Is Seidl's plan optimal for four electrons with a softened Coulomb repulsion?

On a continuous line, the unit cells from x = 0 to 13 have constant densities ρ = A 0.95, B 0.75, C 0.5, D 0.4, E 0.3, F 0.2, G 0.2, H 0.15, J 0.15, K 0.1, L 0.1, M 0.1, P 0.1. Pairs at distance d repel with w = 1/√(d² + 4). V is the least mean repulsion of any plan, a joint distribution of the 4 positions with density ρ.

Bounds on V are rounded outwards (lower ones down, upper ones up), and percentages come from the printed numbers. Numbers after “at least” are rounded down, and those after “within” up, as is the constant κ.

With ∫xρ = 14.8 and ∫x²ρ ≈ 99.03, the mean d² of a pair is at most (2/3)(99.03 − 219.04/4) ≈ 29.5, which would need a fixed centre of mass. As w is falling and convex in d², V ≥ 1.036.

The running totals of ρ are 0.95, 1.7, 2.2, 2.6, 2.9, 3.1, 3.3, 3.45, 3.6, 3.7, 3.8, 3.9, 4. Seidl's plan puts particles where they reach t, t + 1, t + 2 and t + 3, for t uniform in (0, 1), moving linearly through
t | positions | repulsion, at the unrounded positions
0 | 0, 1.07, 2.6, 5.5 | 1.803
0.1 | 0.11, 1.2, 2.8, 6 | 1.745
0.2 | 0.21, 1.33, 3, 6.5 | 1.692
0.3 | 0.32, 1.47, 3.25, 7 | 1.637
0.45 | 0.47, 1.67, 3.63, 8 | 1.541
0.6 | 0.63, 1.87, 4, 9 | 1.460
0.7 | 0.74, 2, 4.33, 10 | 1.384
0.8 | 0.84, 2.2, 4.67, 11 | 1.318
0.9 | 0.95, 2.4, 5, 12 | 1.259
0.95 | 1, 2.5, 5.25, 12.5 | 1.224
1 | 1.07, 2.6, 5.5, 13 | 1.192
Integrating over t gives V ≤ 1.507071. The plan would be optimal if w were convex in d, but w is concave below d ≈ 1.41. The tangent at d = 2.55 stays under w down to 0, and using it on that stretch makes w convex and gives V ≥ 1.484386. The two differ because neighbours come within 1.07.

A plan on cell centres becomes a continuous one, with the same distances, when all particles slide together across their cells. This one gives V ≤ 1.527:
probability | cells | d | repulsion, rounded
0.1 | ABCF | 1, 2, 5, 1, 4, 3 | 0.4472 + 0.3536 + 0.1857 + 0.4472 + 0.2236 + 0.2774 = 1.9347
0.05 | ABCG | 1, 2, 6, 1, 5, 4 | 0.4472 + 0.3536 + 0.1581 + 0.4472 + 0.1857 + 0.2236 = 1.8154
0.1 | ABDG | 1, 3, 6, 2, 5, 3 | 0.4472 + 0.2774 + 0.1581 + 0.3536 + 0.1857 + 0.2774 = 1.6994
0.15 | ABDH | 1, 3, 7, 2, 6, 4 | 0.4472 + 0.2774 + 0.1374 + 0.3536 + 0.1581 + 0.2236 = 1.5973
0.15 | ABDJ | 1, 3, 8, 2, 7, 5 | 0.4472 + 0.2774 + 0.1213 + 0.3536 + 0.1374 + 0.1857 = 1.5226
0.1 | ABEK | 1, 4, 9, 3, 8, 5 | 0.4472 + 0.2236 + 0.1085 + 0.2774 + 0.1213 + 0.1857 = 1.3637
0.05 | ACCG | 2, 2, 6, 0, 4, 4 | 0.3536 + 0.3536 + 0.1581 + 0.5000 + 0.2236 + 0.2236 = 1.8125
0.05 | ACEL | 2, 4, 10, 2, 8, 6 | 0.3536 + 0.2236 + 0.0981 + 0.3536 + 0.1213 + 0.1581 = 1.3083
0.1 | ACEM | 2, 4, 11, 2, 9, 7 | 0.3536 + 0.2236 + 0.0894 + 0.3536 + 0.1085 + 0.1374 = 1.2661
0.1 | ACFP | 2, 5, 12, 3, 10, 7 | 0.3536 + 0.1857 + 0.0822 + 0.2774 + 0.0981 + 0.1374 = 1.1344
0.05 | BBEL | 0, 3, 9, 3, 9, 6 | 0.5000 + 0.2774 + 0.1085 + 0.2774 + 0.1085 + 0.1581 = 1.4299

For a lower bound, take any plan and round each coordinate up or down at random, independently and without bias, to a mesh of spacing h. That adds a variance of h²/6 on average, so if w″ ≤ κ the repulsion rises by at most κh²/6 for each pair, or κh² in all. Here w″ peaks at d² = 6, and κ = 0.0253 suffices. Whatever the plan, each cell's weight goes equally to its ends, giving node occupations m. So for any potential u on the nodes, the rounded plan costs at least the mesh bound, Σmu + min(repulsion − Σu), minimized over all their configurations. For h = 1, with an optimal u rounded:
x = 0, 1, 2, 3, 4, 5, 6, 7, 8, 9, 10, 11, 12, 13: m = 0.475, 0.85, 0.625, 0.45, 0.35, 0.25, 0.2, 0.175, 0.15, 0.125, 0.1, 0.1, 0.1, 0.05; u = 0.609, 0.765, 0.803, 0.796, 0.686, 0.577, 0.435, 0.323, 0.242, 0.17, 0.116, 0.074, 0.034, 0
Rounded down, Σmu is 2.4074 and the minimum is −0.9069, with particles at 0, 2, 3 and 8.

Finer meshes, with upper bounds from sliding plans across cells of side h (the best of which stands for V in gap/V), give
h | nodes | mesh bound | κh², rounded up | V ≥ | V ≤ | gap/V | time
1 | 14 | 1.500 | 0.026 | 1.474 | 1.527 | 3.5% | 0.02 s
1/2 | 27 | 1.5052 | 0.0064 | 1.4988 | 1.5110 | 0.81% | 0.04 s
1/4 | 53 | 1.5060 | 0.0016 | 1.5044 | 1.5078 | 0.23% | 0.3 s
1/8 | 105 | 1.50632 | 0.00040 | 1.50592 | 1.50674 | 0.054% | 3 s

In the finest mesh plan, particles can coincide, and the centre of mass has variance 0.83, against 0.86 in Seidl's. A particle's mean distance to its nearest neighbour, by its cell, is (uncertified)
cell | A | B | C | D | E | F | G | H | J | K | L | M | P
Seidl's plan | 1.22 | 1.19 | 1.48 | 1.90 | 2.39 | 2.90 | 3.49 | 4.06 | 4.69 | 5.33 | 6.00 | 6.67 | 7.25
mesh plan | 1.30 | 1.05 | 1.49 | 1.96 | 2.39 | 2.90 | 3.49 | 4.06 | 4.69 | 5.33 | 6.00 | 6.67 | 7.25

The best of these bounds are 1.50592 ≤ V ≤ 1.50674, so Seidl's plan is too high by at least 0.021%. Changing the range in w = 1/√(d² + s), and taking the better of the mesh h = 1/8 and the bounds from Seidl's plan:
s | V ≥ | V ≤ | Seidl's plan | which is
0.25 | 2.0474 | 2.0475 | 2.0475 | optimal, as the tangent at d = 0.64 leaves w unchanged at all its distances
1 | 1.8640 | 1.8652 | 1.8652 | within 0.065%, but not proved optimal
9 | 1.24411 | 1.24441 | 1.24594 | too high by at least 0.12%
36 | 0.804744 | 0.804814 | 0.807479 | too high by at least 0.33%